Where Temple's bound loses for ¹Σg⁺, ³Σu⁺ and ¹Σu⁺ in Be₂H⁷⁺ (line, R = 0.5 bohr)

Two electrons move in the continuum around fixed nuclei: Be(1), H and Be(2) lie on a line in that order, with spacing R, where R = 0.5. In atomic units Ĥ = h₁ + h₂ + 1/r₁₂, with h = −∇²/2 − 4/r_Be(1) − 1/r_H − 4/r_Be(2). Energies omit the nuclear repulsion, 2·4/0.5 + 16/1 = 32. The point group is D∞h, of whose rotations about the z axis only multiples of 45° are used to sort the states. In each of the sectors ¹Σg⁺ (totally symmetric), ³Σu⁺ (transforming like z) and ¹Σu⁺, the levels are E₀ ≤ E₁ ≤ …, with each multiplet counted once. How is a trial function's residual spread over kinetic energy, and what does weighting it gain?

Bounds are rounded outwards (lower ones and ρ down, upper ones up), and gaps and percentages come from the printed numbers. Gaps, w and w·m are rounded up, and shares of ‖r‖² down.

Certified lower bounds on the levels of h include −15.060 (1σg), −12.948 (1σu), −6.222 (2σg) and −4.744 (2σu). Their sums bound the levels of Ĥ, as the repulsion is positive. Bazley's projection, 1/r₁₂ ≥ (Q r₁₂ Q)⁻¹ with Q spanned by the pairs of 36 orbitals, restores part of it:

sector | some low configurations without repulsion | Bazley's E₀ ≥ | Bazley's E₁ ≥
¹Σg⁺ | (1σg)² −30.120, (1σu)² −25.896, 1σg 2σg −21.282 | −28.440 | −24.175
³Σu⁺ | 1σg 1σu −28.008, 1σg 2σu −19.804, 1σu 2σg −19.170 | −26.919 | −19.054
¹Σu⁺ | 1σg 1σu −28.008, 1σg 2σu −19.804, 1σu 2σg −19.170 | −25.780 | −19.016

For a normalized ψ of K symmetrized correlated Gaussians, λ = ⟨Ĥ⟩ is an upper bound and r = (Ĥ − λ)ψ is the residual. If λ < ρ ≤ E₁, then (Ĥ − E₀)(Ĥ − ρ) ≥ 0, which gives Temple's E₀ ≥ λ − ‖r‖²/(ρ − λ). Even with half its kinetic energy, h is certified to stay above −24. So with T the electrons' kinetic energy and any s > 0, Ĥ + c ≥ (T + s)/2 for c = 48 + s/2. Dividing the product by Ĥ + c discounts the residual's short wavelengths, and gives the weighted bound E₀ ≥ λ − μ(ρ + c)/(ρ − λ) for a certified μ ≥ 2⟨r|(T + s)⁻¹|r⟩. Both norms are rounded up far enough to cover the rounding of λ.

Both norms come from m(t) = ⟨r|exp(−tT)|r⟩, in which kinetic energies above about 1/t are damped: ‖r‖² = m(0), and μ must be at least 2∫exp(−st)m(t)dt over t > 0. That integrand is convex, so trapezoids overestimate it, and any μ ≥ Σ w·m will do. The weight w is exp(−st) times the lengths of the intervals beside t, with 2/s for the unbounded one. Each sector's first table has m for several bases, and that sum for the largest, all rounded up. Its second compares some smaller bases' gaps with their error, estimated by the height δ of their λ above the best one.

¹Σg⁺ has ρ = −24.175, s = 10 and c = 53:

t | m, K = 16 | m, K = 64 | m, K = 256 | w | w·m
0 | 30.0 | 4.97 | 0.950 | 2.00×10⁻⁷ | 1.90×10⁻⁷
2×10⁻⁷ | not computed | not computed | 0.0483 | 1.00×10⁻⁶ | 4.83×10⁻⁸
1×10⁻⁶ | not computed | not computed | 0.00876 | 4.80×10⁻⁶ | 4.21×10⁻⁸
5×10⁻⁶ | not computed | 0.636 | 0.00262 | 1.90×10⁻⁵ | 4.98×10⁻⁸
2×10⁻⁵ | not computed | 0.238 | 0.00113 | 9.50×10⁻⁵ | 1.08×10⁻⁷
0.0001 | 5.78 | 0.0668 | 0.000410 | 0.000480 | 1.97×10⁻⁷
0.0005 | 1.99 | 0.0172 | 0.000152 | 0.00190 | 2.89×10⁻⁷
0.002 | 0.650 | 0.00496 | 6.21×10⁻⁵ | 0.00932 | 5.79×10⁻⁷
0.01 | 0.136 | 0.000840 | 1.35×10⁻⁵ | 0.0435 | 5.88×10⁻⁷
0.05 | 0.0156 | 8.45×10⁻⁵ | 1.25×10⁻⁶ | 0.116 | 1.45×10⁻⁷
0.2 | 0.00147 | 1.21×10⁻⁵ | 1.12×10⁻⁷ | 0.0474 | 5.31×10⁻⁹

The sum is at most 2.25×10⁻⁶. With μ = 2.25×10⁻⁶ and λ = −28.3591014 the gap is 2.25×10⁻⁶·28.825/4.1841014 ≤ 0.0000156, against Temple's 0.950/4.1841014 ≤ 0.228. So E₀ ∈ [−28.3591170, −28.3591014].

K | λ | δ | ‖r‖² | μ | Temple gap/δ | weighted gap/δ
1 | −26.853 | 1.51 | 123 | 2.38 | 30 | 17
2 | −27.718 | 0.641 | 119 | 1.01 | 52 | 13
4 | −28.116 | 0.243 | 86.1 | 0.464 | 90 | 14
8 | −28.310 | 0.0491 | 57.5 | 0.112 | 283 | 16
32 | −28.3581 | 0.00100 | 12.6 | 0.00265 | 3012 | 18

³Σu⁺ has ρ = −19.054, s = 10 and c = 53:

t | m, K = 8 | m, K = 32 | m, K = 128 | w | w·m
0 | 41.1 | 9.42 | 1.59 | 2.00×10⁻⁷ | 3.18×10⁻⁷
2×10⁻⁷ | not computed | not computed | 0.180 | 1.00×10⁻⁶ | 1.80×10⁻⁷
1×10⁻⁶ | not computed | not computed | 0.0501 | 4.80×10⁻⁶ | 2.41×10⁻⁷
5×10⁻⁶ | not computed | 1.76 | 0.0162 | 1.90×10⁻⁵ | 3.08×10⁻⁷
2×10⁻⁵ | not computed | 0.751 | 0.00509 | 9.50×10⁻⁵ | 4.84×10⁻⁷
0.0001 | 8.27 | 0.289 | 0.00133 | 0.000480 | 6.39×10⁻⁷
0.0005 | 3.44 | 0.0802 | 0.000391 | 0.00190 | 7.43×10⁻⁷
0.002 | 1.59 | 0.0266 | 0.000132 | 0.00932 | 1.24×10⁻⁶
0.01 | 0.413 | 0.00612 | 2.03×10⁻⁵ | 0.0435 | 8.84×10⁻⁷
0.05 | 0.0492 | 0.000423 | 1.24×10⁻⁶ | 0.116 | 1.44×10⁻⁷
0.2 | 0.00746 | 3.59×10⁻⁵ | 8.33×10⁻⁸ | 0.0474 | 3.95×10⁻⁹

The sum is at most 5.19×10⁻⁶. With μ = 5.19×10⁻⁶ and λ = −26.9050551 the gap is 5.19×10⁻⁶·33.946/7.8510551 ≤ 0.0000225, against Temple's 1.59/7.8510551 ≤ 0.203. So E₀ ∈ [−26.9050776, −26.9050551].

K | λ | δ | ‖r‖² | μ | Temple gap/δ | weighted gap/δ
2 | −26.508 | 0.397 | 146 | 0.800 | 49 | 9.2
4 | −26.780 | 0.125 | 94.6 | 0.257 | 98 | 9.0
8 | −26.880 | 0.0251 | 41.1 | 0.0535 | 209 | 9.2
16 | −26.9011 | 0.00396 | 22.9 | 0.00921 | 737 | 10
32 | −26.90465 | 0.000405 | 9.42 | 0.00101 | 2963 | 11

¹Σu⁺ has ρ = −19.016, s = 10 and c = 53:

t | m, K = 16 | m, K = 64 | m, K = 256 | w | w·m
0 | 24.4 | 5.19 | 0.950 | 2.00×10⁻⁷ | 1.90×10⁻⁷
2×10⁻⁷ | not computed | not computed | 0.0547 | 1.00×10⁻⁶ | 5.47×10⁻⁸
1×10⁻⁶ | not computed | not computed | 0.0138 | 4.80×10⁻⁶ | 6.63×10⁻⁸
5×10⁻⁶ | not computed | 0.430 | 0.00415 | 1.90×10⁻⁵ | 7.89×10⁻⁸
2×10⁻⁵ | not computed | 0.173 | 0.00145 | 9.50×10⁻⁵ | 1.38×10⁻⁷
0.0001 | 3.16 | 0.0438 | 0.000425 | 0.000480 | 2.04×10⁻⁷
0.0005 | 1.48 | 0.0130 | 0.000139 | 0.00190 | 2.65×10⁻⁷
0.002 | 0.561 | 0.00430 | 4.38×10⁻⁵ | 0.00932 | 4.09×10⁻⁷
0.01 | 0.101 | 0.000822 | 6.88×10⁻⁶ | 0.0435 | 3.00×10⁻⁷
0.05 | 0.0107 | 7.12×10⁻⁵ | 5.97×10⁻⁷ | 0.116 | 6.93×10⁻⁸
0.2 | 0.00149 | 7.46×10⁻⁶ | 4.42×10⁻⁸ | 0.0474 | 2.10×10⁻⁹

The sum is at most 1.78×10⁻⁶. With μ = 1.78×10⁻⁶ and λ = −25.54222044 the gap is 1.78×10⁻⁶·33.984/6.52622044 ≤ 0.00000927, against Temple's 0.950/6.52622044 ≤ 0.146. So E₀ ∈ [−25.54222971, −25.54222044].

K | λ | δ | ‖r‖² | μ | Temple gap/δ | weighted gap/δ
2 | −25.115 | 0.427 | 129 | 0.781 | 50 | 10
4 | −25.413 | 0.129 | 86.2 | 0.254 | 104 | 10
8 | −25.498 | 0.0442 | 39.9 | 0.0838 | 139 | 9.9
16 | −25.5351 | 0.00712 | 24.4 | 0.0177 | 526 | 13
64 | −25.542157 | 6.34×10⁻⁵ | 5.19 | 0.000181 | 12544 | 15

At most 2.72 m(t) of ‖r‖² can lie at kinetic energies T < 1/t, so the rest lies higher. That share is shown for the largest basis, using a lower bound on its ‖r‖². The table also gives the factors by which the error and the two norms fall as K grows, and the enclosure's width relative to the ionization energy (the ion's ground energy, from a separate trial function, less this level's upper bound: −15.059 + 28.359 = 13.300 for ¹Σg⁺, −15.059 + 26.905 = 11.846 for ³Σu⁺, −15.059 + 25.542 = 10.483 for ¹Σu⁺).

sector | share of ‖r‖² | K | δ falls by | μ by | ‖r‖² by | width | seconds for the largest basis
¹Σg⁺ | 1 − 2.72·0.0483/0.946 ≥ 86% at T > 5000000 | 4 → 32 | 243 | 175 | 6.8 | 0.00012% | 77
³Σu⁺ | 1 − 2.72·0.0501/1.58 ≥ 91% at T > 1000000 | 8 → 32 | 62 | 53 | 4.4 | 0.00019% | 26
¹Σu⁺ | 1 − 2.72·0.0547/0.943 ≥ 84% at T > 5000000 | 8 → 64 | 697 | 463 | 7.7 | 0.000088% | 79